Two-electron density-matrix bounds for H₂PAl with Al–P at 3.5 Å, (6e, 6o)

The model geometry is Cs, with these bond lengths in Å: Al–P 2.42; each P–H 1.44. Angles: H1–P–H2 93°, H1–P–Al 87°. From there Al–P is set to 3.5 Å, the pieces moving rigidly. H is the Coulomb Hamiltonian of 6 electrons in the 6 natural orbitals of a ¹A′ CASSCF/def2-SVP solution, with 12 inner orbitals (9 a′, 3 a″) kept full. This finite model is defined by its integrals in double precision, and its lower bounds say nothing about the continuum.

Orbitals (Cs labels; main atomic weights):
1 (a′): on P; P 3s 58%, P 3p 37%
2 (a′): σ(Al–P); Al 3s 84%, P 3p 14%
3 (a′): σ(Al–P); P 3p 50%, Al 3p 35%
4 (a′): σ*(Al–P); Al 3p 61%, P 3p 36%
5 (a″), 6 (a′): Al 3p

The determinant Φ with occupations |222000⟩ lies at −583.5516 hartree. E is H's lowest singlet eigenvalue, in millihartree (mEh) from there, and −E will be called the correlation energy. How closely does each positivity condition bound E, and what does it forbid?

Energy bounds are rounded outwards (lower ones down, upper ones up). The gaps and percentages that follow come from the printed numbers, and are rounded down where marked ≥.

⟨H⟩ is linear in the one- and two-electron density matrices (the moments), so its minimum under conditions that every state obeys is a lower bound, here certified in interval arithmetic. The minimizing moments are called the optimum. With annihilators a, occupations n = a†a and their total N, ⟨B†B⟩ ≥ 0 for any linear combination B of monomials aa (D), a†a† (Q) or a†a (G). For aaa (T1) or a†aa (T2), the three-electron terms cancel in ⟨B†B + BB†⟩ ≥ 0. The moments are spin-invariant, and obey the sum rules ⟨X(N − 6)⟩ = ⟨XS_z⟩ = 0 for X = 1 or a†a. So the 6 electrons form 6 singlet and 9 triplet pairs, as do the 6 holes. The 237 distinct moments fill blocks of these sizes.
operators | A′ | A″
D, Q, spin 0 | 16 | 5
D, Q, spin 1 | 10 | 5
G, spin 0 | 26 | 10
G, spin 1 | 26 | 10
T1, spin 1/2 | 45 | 25
T1, spin 3/2 | 10 | 10
T2, spin 1/2 | 140 | 76
T2, spin 3/2 | 55 | 35

H couples Φ by V = 83 mEh to a function with occupations |220200⟩ that lies Δ = 302 above it, so those two alone reach about Δ/2 − √(V² + Δ²/4) = −21. Full CI (100 ¹A′ functions) gives a state Ψ with the leading weights |222000⟩ 0.881, |220200⟩ 0.055, |211200⟩ 0.010, |211020⟩ 0.010, |211002⟩ 0.010, |202020⟩ 0.0095 and occupations 1.999, 1.917, 1.840, 0.147, 0.049, 0.049. Ψ proves E ≤ −53.8579 and is numerically exact, so a lower bound's gap to that is its own slack. Among cheaper upper bounds, CISD (34 functions) gives −51.0, CISDT (66 functions) gives −51.2 and CISDTQ (93 functions) gives −53.8556.

In the ladder, Pauli caps each spin orbital at one electron. An eigenvalue is the least value of a condition's mean square over B with coefficients of norm 1, and the last column has those below −10⁻⁵ of the next two conditions, at each optimum.
conditions | E ≥ | gap | gap over −E | seconds | eigenvalues
D | −1829 | 1775.1421 | 3296% | 0.03 | Q −2.0, G −6.0
D+Pauli | −1360 | 1306.1421 | 2425% | 0.04 | Q −1.0, G −3.5
DQ | −86.0 | 32.1421 | 60% | 0.05 | G −0.20, T1 −0.12
DG | −65.47 | 11.6121 | 22% | 0.06 | Q −0.053, T1 −0.054
DQG | −56.33 | 2.4721 | 4.6% | 0.08 | T1 −0.0066, T2 −0.012
DQG+T1 | −54.550 | 0.6921 | 1.3% | 0.2 | T2 −0.0037
DQG+T2 | −53.8640 | 0.0061 | 0.011% | 0.6 | –
DQG+T1+T2 | −53.8640 | 0.0061 | 0.011% | 0.7 | –

D alone lets orbital 1 [on P] hold 2.98 electrons, and Pauli closes 26% of the D gap.

The D+Pauli optimum violates Q, for example on orbital 1 [on P]. For B = a†₁↑a†₁↓, B†B = (1−n₁↑)(1−n₁↓) = 1 − n₁↑ − n₁↓ + n₁↑n₁↓ has the rounded mean 0.000 in Ψ, but −0.983 in that optimum. In all, Q closes 98% of the D+Pauli gap. Imposing this inequality alone gives E ≥ −1087, or 21% of the gain from Q.

The DQ optimum violates G, for example on orbitals 2, 3 [σ(Al–P)] and 4 [σ*(Al–P)]. Take B₁ = a†₄↓a₃↓, B₂ = a†₃↑a₂↑ and B₃ = a†₃↑a₄↑.
rounded mean of | Ψ | DQ
B₁†B₁ = n₃↓(1−n₄↓) = n₃↓ − n₃↓n₄↓ | 0.910 | 0.790
B₂†B₂ = n₂↑(1−n₃↑) = n₂↑ − n₂↑n₃↑ | 0.077 | 0.109
B₃†B₃ = (1−n₃↑)n₄↑ = n₄↑ − n₃↑n₄↑ | 0.064 | 0.088
B₁†B₂ = a†₃↓a₄↓a†₃↑a₂↑ = a†₃↑a†₃↓a₄↓a₂↑ | 0.002 | −0.013
B₁†B₃ = a†₃↓a₄↓a†₃↑a₄↑ = a†₃↑a†₃↓a₄↓a₄↑ | −0.228 | −0.271
B₂†B₃ = (1 − n₃↑)a†₂↑a₄↑ | 0.000 | −0.098
For B = B₁ + B₂ + 2B₃, the last column gives ⟨B†B⟩ = 0.790 + 0.109 + 4×0.088 − 2×0.013 − 4×0.271 − 4×0.098 = −0.251, against 0.335 in Ψ. In all, G closes 92% of the DQ gap. Imposing this 3×3 block alone gives E ≥ −83.9, or 7.1% of the gain from G. All of G on these 3 orbitals gives E ≥ −64.81, or 71% of that gain.

The DG optimum violates Q, for example on orbitals 1 [on P], 3 [σ(Al–P)] and 4 [σ*(Al–P)]. Take B₁ = a†₄↑a†₄↓, B₂ = a†₃↑a†₃↓ and B₃ = a†₁↑a†₁↓.
rounded mean of | Ψ | DG
B₁†B₁ = (1−n₄↑)(1−n₄↓) = 1 − n₄↑ − n₄↓ + n₄↑n₄↓ | 0.926 | 0.892
B₂†B₂ = (1−n₃↑)(1−n₃↓) = 1 − n₃↑ − n₃↓ + n₃↑n₃↓ | 0.064 | 0.086
B₃†B₃ = (1−n₁↑)(1−n₁↓) = 1 − n₁↑ − n₁↓ + n₁↑n₁↓ | 0.000 | 0.004
B₁†B₂ = a₄↓a₄↑a†₃↑a†₃↓ = a†₃↑a†₃↓a₄↓a₄↑ | −0.228 | −0.239
B₁†B₃ = a₄↓a₄↑a†₁↑a†₁↓ = a†₁↑a†₁↓a₄↓a₄↑ | −0.021 | −0.060
B₂†B₃ = a₃↓a₃↑a†₁↑a†₁↓ = a†₁↑a†₁↓a₃↓a₃↑ | 0.005 | −0.015
For B = B₁ + 2B₂ + 3B₃, the last column gives ⟨B†B⟩ = 0.892 + 4×0.086 + 9×0.004 − 4×0.239 − 6×0.060 − 12×0.015 = −0.224, against 0.204 in Ψ. In all, Q closes 79% of the DG gap. Imposing this 3×3 block alone gives E ≥ −64.68, or 8.6% of the gain from Q. All of Q on these 3 orbitals gives E ≥ −63.19, or 25% of that gain.

The DQG optimum violates T1, for example on orbitals 2, 3 [σ(Al–P)] and 4 [σ*(Al–P)]. Take B₁ = a₄↓a₄↑a₃↑, B₂ = a₄↑a₃↓a₃↑ and B₃ = a₄↑a₃↑a₂↓ (braces are anticommutators).
rounded mean of | Ψ | DQG
{B₁†, B₁} = n₃↑n₄↑n₄↓ + (1−n₃↑)(1−n₄↑)(1−n₄↓) = 1 − n₃↑ − n₄↑ − n₄↓ + n₃↑n₄↑ + n₃↑n₄↓ + n₄↑n₄↓ | 0.0254 | 0.0300
{B₂†, B₂} = n₃↑n₃↓n₄↑ + (1−n₃↑)(1−n₃↓)(1−n₄↑) | 0.0103 | 0.0169
{B₃†, B₃} = n₂↓n₃↑n₄↑ + (1−n₂↓)(1−n₃↑)(1−n₄↑) | 0.0161 | 0.0123
{B₁†, B₂} = −[n₃↑n₄↑ − (1−n₃↑)(1−n₄↑)]a†₄↓a₃↓ = (1 − n₃↑ − n₄↑)a†₄↓a₃↓ | 0.0011 | 0.0056
{B₁†, B₃} = [n₃↑n₄↑ − (1−n₃↑)(1−n₄↑)]a†₄↓a₂↓ = −(1 − n₃↑ − n₄↑)a†₄↓a₂↓ | −0.0009 | −0.0033
{B₂†, B₃} = −[n₃↑n₄↑ − (1−n₃↑)(1−n₄↑)]a†₃↓a₂↓ = (1 − n₃↑ − n₄↑)a†₃↓a₂↓ | 0.0120 | 0.0149
For B = B₁ − 3B₂ + 3B₃, the last column gives ⟨B†B + BB†⟩ = 0.0300 + 9×0.0169 + 9×0.0123 − 6×0.0056 − 6×0.0033 − 18×0.0149 = −0.0288, against 0.0350 in Ψ. In all, T1 closes 72% of the DQG gap. Imposing this 3×3 block alone gives E ≥ −56.27, or 3.4% of the gain from T1. All of T1 on these 3 orbitals gives E ≥ −55.91, or 24% of that gain.

The DQG optimum violates T2, for example on orbitals 3 [σ(Al–P)] and 4 [σ*(Al–P)]. Take B₁ = a†₃↓a₄↑a₃↑ and B₂ = a†₄↓a₄↑a₃↑.
rounded mean of | Ψ | DQG
{B₁†, B₁} = n₃↑(1−n₃↓)n₄↑ + (1−n₃↑)n₃↓(1−n₄↑) = n₃↓ − n₃↑n₃↓ + n₃↑n₄↑ − n₃↓n₄↑ | 0.0154 | 0.0126
{B₂†, B₂} = n₃↑n₄↑(1−n₄↓) + (1−n₃↑)(1−n₄↑)n₄↓ | 0.0003 | −0.0005
{B₁†, B₂} = −[n₃↑n₄↑ − (1−n₃↑)(1−n₄↑)]a†₄↓a₃↓ = (1 − n₃↑ − n₄↑)a†₄↓a₃↓ | 0.0011 | 0.0056
The last column's −0.0005 for B₂ is already impossible, and the cross term makes it worse. For B = B₁ − 2B₂, ⟨B†B + BB†⟩ = 0.0126 − 4×0.0005 − 4×0.0056 = −0.0118, against 0.0122 in Ψ. In all, T2 closes 99.8% of the DQG gap. Imposing this 2×2 block alone gives E ≥ −56.16, or 6.9% of the gain from T2. All of T2 on these 2 orbitals gives E ≥ −56.16, or 6.9% of that gain.

The DQG+T1 optimum violates T2, for example on orbitals 2, 3 [σ(Al–P)] and 4 [σ*(Al–P)]. Take B₁ = a†₃↓a₄↑a₃↑, B₂ = a†₄↓a₄↑a₃↑ and B₃ = a†₂↓a₃↑a₂↑.
rounded mean of | Ψ | DQG+T1
{B₁†, B₁} = n₃↑(1−n₃↓)n₄↑ + (1−n₃↑)n₃↓(1−n₄↑) = n₃↓ − n₃↑n₃↓ + n₃↑n₄↑ − n₃↓n₄↑ | 0.0154 | 0.0172
{B₂†, B₂} = n₃↑n₄↑(1−n₄↓) + (1−n₃↑)(1−n₄↑)n₄↓ | 0.0003 | 0.0010
{B₃†, B₃} = n₂↑(1−n₂↓)n₃↑ + (1−n₂↑)n₂↓(1−n₃↑) | 0.0002 | 0.0003
{B₁†, B₂} = −[n₃↑n₄↑ − (1−n₃↑)(1−n₄↑)]a†₄↓a₃↓ = (1 − n₃↑ − n₄↑)a†₄↓a₃↓ | 0.0011 | 0.0043
{B₁†, B₃} = −[n₃↑ + (1−n₃↑)]a†₂↓a†₄↑a₃↓a₂↑ = −a†₂↓a†₄↑a₃↓a₂↑ | 0.0011 | 0.0028
{B₂†, B₃} = −[n₃↑ + (1−n₃↑)]a†₂↓a†₄↑a₄↓a₂↑ = −a†₂↓a†₄↑a₄↓a₂↑ | 0.0002 | −0.0004
For B = B₁ − 2B₂ − 2B₃, the last column gives ⟨B†B + BB†⟩ = 0.0172 + 4×0.0010 + 4×0.0003 − 4×0.0043 − 4×0.0028 − 8×0.0004 = −0.0092, against 0.0102 in Ψ. In all, T2 closes 99.1% of the DQG+T1 gap. Imposing this 3×3 block alone gives E ≥ −54.494, or 8.2% of the gain from T2. All of T2 on these 3 orbitals gives E ≥ −54.297, or 37% of that gain.

The optima's moments, here and above, are uncertified. In this selection, n with no arrow counts both spins, and S is an orbital's spin.
rounded mean of | Ψ | DQG+T1+T2 | DQG+T1 | DQG | DQ
n₁ | 1.999 | 1.999 | 1.997 | 1.997 | 1.972
n₂ | 1.917 | 1.917 | 1.916 | 1.904 | 1.801
n₃ | 1.840 | 1.840 | 1.829 | 1.828 | 1.603
n₄ | 0.147 | 0.147 | 0.150 | 0.150 | 0.199
n₅ | 0.049 | 0.049 | 0.054 | 0.060 | 0.209
n₆ | 0.049 | 0.049 | 0.054 | 0.060 | 0.216
a†₄↑a†₄↓a₃↓a₃↑ | −0.228 | −0.228 | −0.226 | −0.227 | −0.271
a†₅↑a†₅↓a₂↓a₂↑ | −0.101 | −0.101 | −0.102 | −0.109 | −0.220
a†₆↑a†₆↓a₂↓a₂↑ | −0.101 | −0.101 | −0.102 | −0.111 | −0.221
S₂·S₃ | −0.023 | −0.023 | −0.022 | −0.018 | 0.010

So −53.8640 ≤ E ≤ −53.8579. CISD provably holds at least 51.0/56.33 ≥ 90.5% of the correlation energy by DQG, and 51.0/53.8640 ≥ 94.6% by DQG+T1+T2.